Slowest relaxation of exchange of quanta between equally spaced levels

N particles react by
A + C ⇌ 2B, k = 1 forward, 4 back
A + D ⇌ B + C, k = 1 forward, 1 back
A + E ⇌ B + D, k = 1 forward, 2 back
A + E ⇌ 2C, k = 2 forward, 1 back
B + D ⇌ 2C, k = 4 forward, 1 back
B + E ⇌ C + D, k = 2 forward, 1 back
C + E ⇌ 2D, k = 1 forward, 2 back
at rates k·nn′/N, or k·n(n − 1)/N for like reactants. Bound the master equation's least nonzero decay rate Δ, over all compositions, as N → ∞.

All bounds are rounded outwards (lower ones down, upper ones up). The percentage width comes from the printed bounds.

Write dp/dt = −Hp/N. Detailed balance holds at A:B:C:D:E = 2:1:2:1:1, so H is similar to a sum of positive terms hᵢⱼ, one for each pair of particles. It conserves n(B) + 2n(C) + 3n(D) + 4n(E). Two particles: H = [[1,−8], [−1,8]] on AC,BB; H = [[1,−1], [−1,1]] on AD,BC; H = [[3,−2,−2], [−1,6,−2], [−2,−4,4]] on AE,BD,CC; H = [[2,−1], [−2,1]] on BE,CD; H = [[1,−4], [−1,4]] on CE,DD; and H = 0 on any other pair. So a pair term has norm 9.

Upper bounds. The fractions obey a′ = −ac − ad − 3ae + 4b² + bc + 2bd + c², b′ = 2ac + ad + ae − 8b² − bc − 6bd − 2be + c² + cd, c′ = −ac + ad + 4ae + 4b² − bc + 8bd + 2be − 4c² − cd − ce + 2d², d′ = −ad + ae + bc − 6bd + 2be + c² − cd + 2ce − 4d², e′ = −3ae + 2bd − 2be + c² + cd − ce + 2d². Near an equilibrium, linear observables are eigenfunctions up to an error of order 1/√N, so each nonzero eigenvalue x of the linearized dynamics is at least Δ. Among the species present, its matrix is minus the Jacobian. For absent species it is instead minus the rate matrix of one such particle in that background, which counts as lost when a reaction leaves two of them. A search for equilibria with low x gave these examples. By composition A:B:C:D:E,
1:0:0:0:0 has [[0,0,0,0,0], [0,0,0,0,0], [0,0,1,0,0], [0,0,0,1,0], [0,0,0,0,3]], x²(x − 1)²(x − 3) = 0, so Δ ≤ 1.
0:0:0:0:1 has [[3,0,0,0,0], [0,2,0,0,0], [0,0,1,0,0], [0,0,0,0,0], [0,0,0,0,0]], x²(x − 1)(x − 2)(x − 3) = 0, so Δ ≤ 1.
2592:216:72:6:1 has [[81,−1812,2232,2160,7776], [−151,3566,−5118,−1368,−2160], [62,−1706,3391,−4272,−10728], [5,−38,−356,4008,−3168], [3,−10,−149,−528,8280]]/2887, so Δ ≤ 1.341.
2:1:2:1:1 has [[6,−12,−3,0,6], [−6,26,−8,2,0], [−3,−16,21,−12,−8], [0,2,−6,18,−8], [3,0,−4,−8,10]]/7, x²(343x³ − 3969x² + 14651x − 17484) = 0, so Δ ≤ 2.941.
1:1:4:4:8 has [[32,−20,−8,−1,3], [−20,60,−13,1,1], [−32,−52,46,−21,−2], [−4,4,−21,43,−11], [24,8,−4,−22,9]]/18, x²(5832x³ − 61560x² + 208872x − 228541) = 0, so Δ ≤ 2.499.

Lower bounds. H² sums products of pair terms that coincide (≥ 0), share one particle (T) or are disjoint (R ≥ 0). If T + tR ≥ κH for n particles and some fixed t, averaging over the n-subsets of N particles gives T + tR(n − 3)/(N − 3) ≥ κH(N − 2)/(n − 2). For large N the left side is at most H², so Δ ≥ κ/(n − 2). For n = 3, κ is the least generalized eigenvalue away from the zero mode. On the classes of connected states on which H acts, leaving out repeated spectra:
AAC,ABB: H = [[2,−8], [−2,8]], T = [[2,−8], [−2,8]], κ = 1
AAD,ABC,BBB: H = [[2,−1,0], [−2,2,−24], [0,−1,24]], T = [[2,−2,24], [−4,19,−408], [2,−17,384]], κ² − 17κ + 15 = 0, κ = (17 − √229)/2
AAE,ABD,ACC,BBC: H = [[6,−2,−2,0], [−2,7,−2,−2], [−4,−4,6,−8], [0,−1,−2,10]], T = [[18,−8,−10,20], [−8,15,0,−14], [−20,0,22,−48], [10,−7,−12,42]], 23κ³ − 207κ² + 511κ − 383 = 0, κ = 1.656
ABE,ACD,BBD,BCC: H = [[5,−1,−4,−2], [−2,3,−8,−2], [−1,−1,20,−2], [−2,−1,−8,6]], T = [[14,1,−56,−2], [2,7,−88,6], [−14,−11,264,−30], [−2,3,−120,26]], 12κ³ − 207κ² + 675κ − 548 = 0, κ = 1.270
ACE,ADD,BBE,BCD,CCC: H = [[5,−4,−8,−2,−6], [−1,6,0,−1,0], [−1,0,12,−1,0], [−1,−2,−4,8,−6], [−2,0,0,−4,12]], T = [[22,−20,−56,20,−60], [−5,18,12,−10,12], [−7,6,72,−15,12], [10,−20,−60,45,−60], [−20,16,32,−40,96]], 12κ⁴ − 234κ³ + 1497κ² − 3762κ + 3230 = 0, κ = 2.084
ADE,BCE,BDD,CCD: H = [[4,−1,−4,−2], [−1,4,−4,−2], [−1,−1,16,−2], [−2,−2,−8,6]], T = [[8,2,−40,0], [2,12,−40,−4], [−10,−10,168,−22], [0,−4,−88,26]], 25κ³ − 375κ² + 1288κ − 1132 = 0, κ = 1.388
AEE,BDE,CCE,CDD: H = [[6,−2,−2,0], [−2,8,−2,−2], [−4,−4,6,−4], [0,−2,−2,6]], T = [[18,−10,−10,12], [−10,28,−2,−14], [−20,−4,22,−20], [12,−14,−10,22]], 15κ³ − 143κ² + 389κ − 293 = 0, κ = 1.259
BEE,CDE,DDD: H = [[4,−1,0], [−4,2,−12], [0,−1,12]], T = [[8,−3,12], [−12,12,−108], [4,−9,96]], κ² − 10κ + 15 = 0, κ = 5 − √10
So Δ ≥ 0.933.
For n = 4, t = 1, κ is the least generalized eigenvalue away from the zero mode. On the worst classes of connected states on which H acts, leaving out repeated spectra:
AAAC,AABB: H = [[3,−8], [−3,8]], T + R = [[6,−16], [−6,16]], κ = 2
AAAD,AABC,ABBB: H = [[3,−1,0], [−3,3,−24], [0,−2,24]], T + R = [[6,−4,24], [−12,40,−432], [6,−36,408]], κ² − 19κ + 32 = 0, κ = (19 − √233)/2
AABE,AACD,ABBD,ABCC,BBBC: H = [[8,−1,−4,−2,0], [−2,5,−8,−2,0], [−2,−2,21,−2,−3], [−4,−2,−8,8,−24], [0,0,−1,−2,27]], T + R = [[46,2,−72,−12,60], [4,22,−112,−2,72], [−36,−28,318,−26,−90], [−24,−2,−104,90,−600], [10,6,−30,−50,558]], 334κ⁴ − 14681κ³ + 204569κ² − 990538κ + 1465136 = 0, κ = 2.762
AEEE,BDEE,CCEE,CDDE,DDDD: H = [[9,−2,−2,0,0], [−3,10,−2,−2,0], [−6,−4,8,−4,0], [0,−4,−4,7,−24], [0,0,0,−1,24]], T + R = [[54,−20,−20,12,0], [−30,64,−4,−20,48], [−60,−8,52,−32,96], [36,−40,−32,66,−624], [0,4,4,−26,480]], 9κ⁴ − 334κ³ + 3829κ² − 16700κ + 23396 = 0, κ = 2.749
So Δ ≥ 0.933.

Lower bounds on Δ as n grows. Knabe's version uses only the n-particle gap ε and the pair term's norm, and the other columns are κ/(n − 2):
n | largest matrix | gap ε of H ≥ | Knabe (ε − 9)/(n − 2) | t = 0 | t = 1 | t = 100 | seconds
3 | 5 | 2.954 | none | 0.933 | 0.933 | 0.933 | 0.08
4 | 8 | 3.909 | none | 0.933 | 0.933 | 0.933 | 0.1
5 | 12 | 4.864 | none | 0.934 | 0.934 | 0.934 | 0.1
7 | 24 | 6.775 | none | 0.934 | 0.934 | 0.934 | 0.2
10 | 55 | 9.642 | 0.0802 | 0.935 | 0.935 | 0.935 | 0.4
15 | 150 | 14.42 | 0.416 | 0.936 | 0.936 | 0.936 | 2

So 0.936 ≤ Δ ≤ 1, a width of 6.4% of the upper bound. A worst state (uncertified) at n = 15, t = 100 has mean composition 93:1:≈0:6:≈0%, against 100:0:0:0:0% for the nearest tied best equilibrium above.